Anticommuting sets for the cluster model in a field on a sawtooth ring of three triangles

Each site has a spin ½ with Pauli matrices X, Y, Z, and a string is a product of these. Enclose the lowest eigenvalue E₀ of
  (a) H = −X₁Z₂Z₃Z₅Z₆ − Z₁X₂Z₃ − 2Z₁Z₂X₃Z₄Z₅ − 3Z₃X₄Z₅ − 2Z₁Z₃Z₄X₅Z₆ − Z₁Z₅X₆ − 2X₁ − 2X₂ − X₃ − 2X₄ − X₅ − 2X₆
  (b) H = −2X₁Z₂Z₃Z₅Z₆ − 2Z₁X₂Z₃ − 2Z₁Z₂X₃Z₄Z₅ − 2Z₃X₄Z₅ − 2Z₁Z₃Z₄X₅Z₆ − 2Z₁Z₅X₆ − X₁ − 2X₂ − X₃ − 2X₄ − X₅ − 2X₆

Bounds are rounded outwards (lower ones down, upper ones up). Percentages come from the rounded numbers as printed.

(a) Giving each term its own lowest eigenvalue, E₀ ≥ −20. These terms anticommute:
  X₁Z₂Z₃Z₅Z₆ with X₂, X₃, X₅, X₆
  Z₁X₂Z₃ with X₁, X₃
  Z₁Z₂X₃Z₄Z₅ with X₁, X₂, X₄, X₅
  Z₃X₄Z₅ with X₃, X₅
  Z₁Z₃Z₄X₅Z₆ with X₁, X₃, X₄, X₆
  Z₁Z₅X₆ with X₁, X₅
A sum Σ aP of mutually anticommuting strings squares to Σ a², so it is at least −√(Σ a²). Splitting the terms into such groups,
  −2X₁ − Z₁X₂Z₃ ≥ −√(4 + 1) = −√5
  −2X₂ − 2Z₁Z₂X₃Z₄Z₅ ≥ −√(4 + 4) = −2√2
  −X₃ − 3Z₃X₄Z₅ ≥ −√(1 + 9) = −√10
  −2X₄ − 2Z₁Z₃Z₄X₅Z₆ ≥ −√(4 + 4) = −2√2
  −X₅ − Z₁Z₅X₆ ≥ −√(1 + 1) = −√2
  −2X₆ − X₁Z₂Z₃Z₅Z₆ ≥ −√(4 + 1) = −√5
and E₀ ≥ −5√2 − 2√5 − √10 ≥ −14.7055.

Putting a = ⟨P⟩ gives Σ⟨P⟩² ≤ 1 on any such set. These inequalities can be added with weights, even where the sets overlap. The weighted sets
  3 × {Z₁X₂Z₃, X₁}
  4 × {Z₃X₄Z₅, X₃}
  4 × {Z₃X₄Z₅, X₅}
  2 × {Z₁Z₂X₃Z₄Z₅, X₂}
  5 × {Z₁Z₂X₃Z₄Z₅, X₄}
  3 × {Z₁Z₅X₆, X₁}
  1 × {Z₁Z₃Z₄X₅Z₆, X₄}
  6 × {Z₁Z₃Z₄X₅Z₆, X₆}
  4 × {X₁Z₂Z₃Z₅Z₆, X₂}
add up to 4⟨X₁Z₂Z₃Z₅Z₆⟩² + 3⟨Z₁X₂Z₃⟩² + 7⟨Z₁Z₂X₃Z₄Z₅⟩² + 8⟨Z₃X₄Z₅⟩² + 7⟨Z₁Z₃Z₄X₅Z₆⟩² + 3⟨Z₁Z₅X₆⟩² + 6⟨X₁⟩² + 6⟨X₂⟩² + 4⟨X₃⟩² + 6⟨X₄⟩² + 4⟨X₅⟩² + 6⟨X₆⟩² ≤ 32. By Cauchy–Schwarz, with each squared coupling divided by its coefficient in that sum,
  ⟨H⟩² ≤ 32·(1/4 + 1/3 + 4/7 + 9/8 + 4/7 + 1/3 + 4/6 + 4/6 + 1/4 + 4/6 + 1/4 + 4/6) = 4268/21,
so E₀ ≥ −14.2562.

For an upper bound, start from the state with X₁ = X₂ = X₃ = X₄ = X₅ = X₆ = 1. With c = cos θ and s = sin θ, U = exp(iθG/2) has U†PU = cP + i·sPG if P anticommutes with G. Apply U in turn for
  G = Z₃X₄Y₅, c₁ = 3/5, s₁ = 4/5
  G = Y₁X₂Z₃, c₂ = 4/5, s₂ = 3/5
  G = Z₁Z₃Z₄X₅Y₆, c₃ = 24/25, s₃ = 7/25
  G = Z₁Z₂X₃Y₄Z₅, c₄ = 24/25, s₄ = 7/25
Only products of the fixed strings have nonzero means in the starting state, so ⟨X₁Z₂Z₃Z₅Z₆⟩ = 0, ⟨Z₁X₂Z₃⟩ = s₂ = 3/5, ⟨Z₁Z₂X₃Z₄Z₅⟩ = c₃s₄ = 168/625, ⟨Z₃X₄Z₅⟩ = s₁ = 4/5, ⟨Z₁Z₃Z₄X₅Z₆⟩ = s₃c₄ = 168/625, ⟨Z₁Z₅X₆⟩ = s₁s₂ = 12/25, ⟨X₁⟩ = c₂c₃c₄ = 2304/3125, ⟨X₂⟩ = c₄ = 24/25, ⟨X₃⟩ = c₁c₂c₃ = 288/625, ⟨X₄⟩ = c₃c₄ = 576/625, ⟨X₅⟩ = c₁c₄ = 72/125, ⟨X₆⟩ = c₃ = 24/25. This gives ⟨H⟩ = −3/5 − 2·(168/625) − 3·(4/5) − 2·(168/625) − 12/25 − 2·(2304/3125) − 2·(24/25) − 288/625 − 2·(576/625) − 72/125 − 2·(24/25) ≤ −12.7497.

Hence −14.2562 ≤ E₀ ≤ −12.7497, a gap of 12% of the trial energy's depth below the spectrum's mean (at 0). Numerically (uncertified) E₀ ≈ −13.0696, so the lower bound has 79% of the slack. In the numerical ground state the sets have Σ⟨P⟩² ≈ 0.92, 0.98, 0.98, 0.92, 0.87, 0.92, 0.87, 0.92, 0.88. Equality in the bound would need, among other things, ⟨X₃⟩ ≈ 0.56, ⟨X₅⟩ ≈ 0.56 and ⟨X₁⟩ ≈ 0.75, where that state has 0.07, 0.07 and 0.51.

(b) Term by term, E₀ ≥ −21. Grouping the terms,
  −X₁ − 2Z₁X₂Z₃ ≥ −√(1 + 4) = −√5
  −2X₂ − 2Z₁Z₂X₃Z₄Z₅ ≥ −√(4 + 4) = −2√2
  −X₃ − 2Z₃X₄Z₅ ≥ −√(1 + 4) = −√5
  −2X₄ − 2Z₁Z₃Z₄X₅Z₆ ≥ −√(4 + 4) = −2√2
  −X₅ − 2Z₁Z₅X₆ ≥ −√(1 + 4) = −√5
  −2X₆ − 2X₁Z₂Z₃Z₅Z₆ ≥ −√(4 + 4) = −2√2
and E₀ ≥ −6√2 − 3√5 ≥ −15.1935.

For an upper bound, start from the state with Z₁X₂Z₃ = Z₃X₄Z₅ = Z₁Z₂X₃Z₄Z₅ = Z₁Z₅X₆ = Z₁Z₃Z₄X₅Z₆ = X₁Z₂Z₃Z₅Z₆ = 1. Apply U in turn for
  G = X₁Y₂Z₃Z₅Z₆, c₁ = 15/17, s₁ = −8/17
  G = Z₁Z₃Z₄X₅Y₆, c₂ = 4/5, s₂ = −3/5
  G = Z₁Z₂X₃Y₄Z₅, c₃ = 15/17, s₃ = −8/17
Then ⟨X₁Z₂Z₃Z₅Z₆⟩ = c₁c₂ = 12/17, ⟨Z₁X₂Z₃⟩ = ⟨Z₃X₄Z₅⟩ = ⟨Z₁Z₅X₆⟩ = 1, ⟨Z₁Z₂X₃Z₄Z₅⟩ = c₁c₃ + s₁s₂s₃ = 933/1445, ⟨Z₁Z₃Z₄X₅Z₆⟩ = c₂c₃ = 12/17, ⟨X₁⟩ = ⟨X₃⟩ = ⟨X₅⟩ = 0, ⟨X₂⟩ = −s₁c₃ + c₁s₂s₃ = 192/289, ⟨X₄⟩ = s₁s₂c₃ − c₁s₃ = 192/289, ⟨X₆⟩ = −s₂ = 3/5. This gives ⟨H⟩ = −2·(12/17) − 2 − 2·(933/1445) − 2 − 2·(12/17) − 2 − 2·(192/289) − 2·(192/289) − 2·(3/5) = −4038/289 ≤ −13.9723.

Hence −15.1935 ≤ E₀ ≤ −13.9723, a gap of 8.7% of the trial energy's depth below the spectrum's mean (at 0). Numerically E₀ ≈ −14.2175, so the lower bound has 80% of the slack.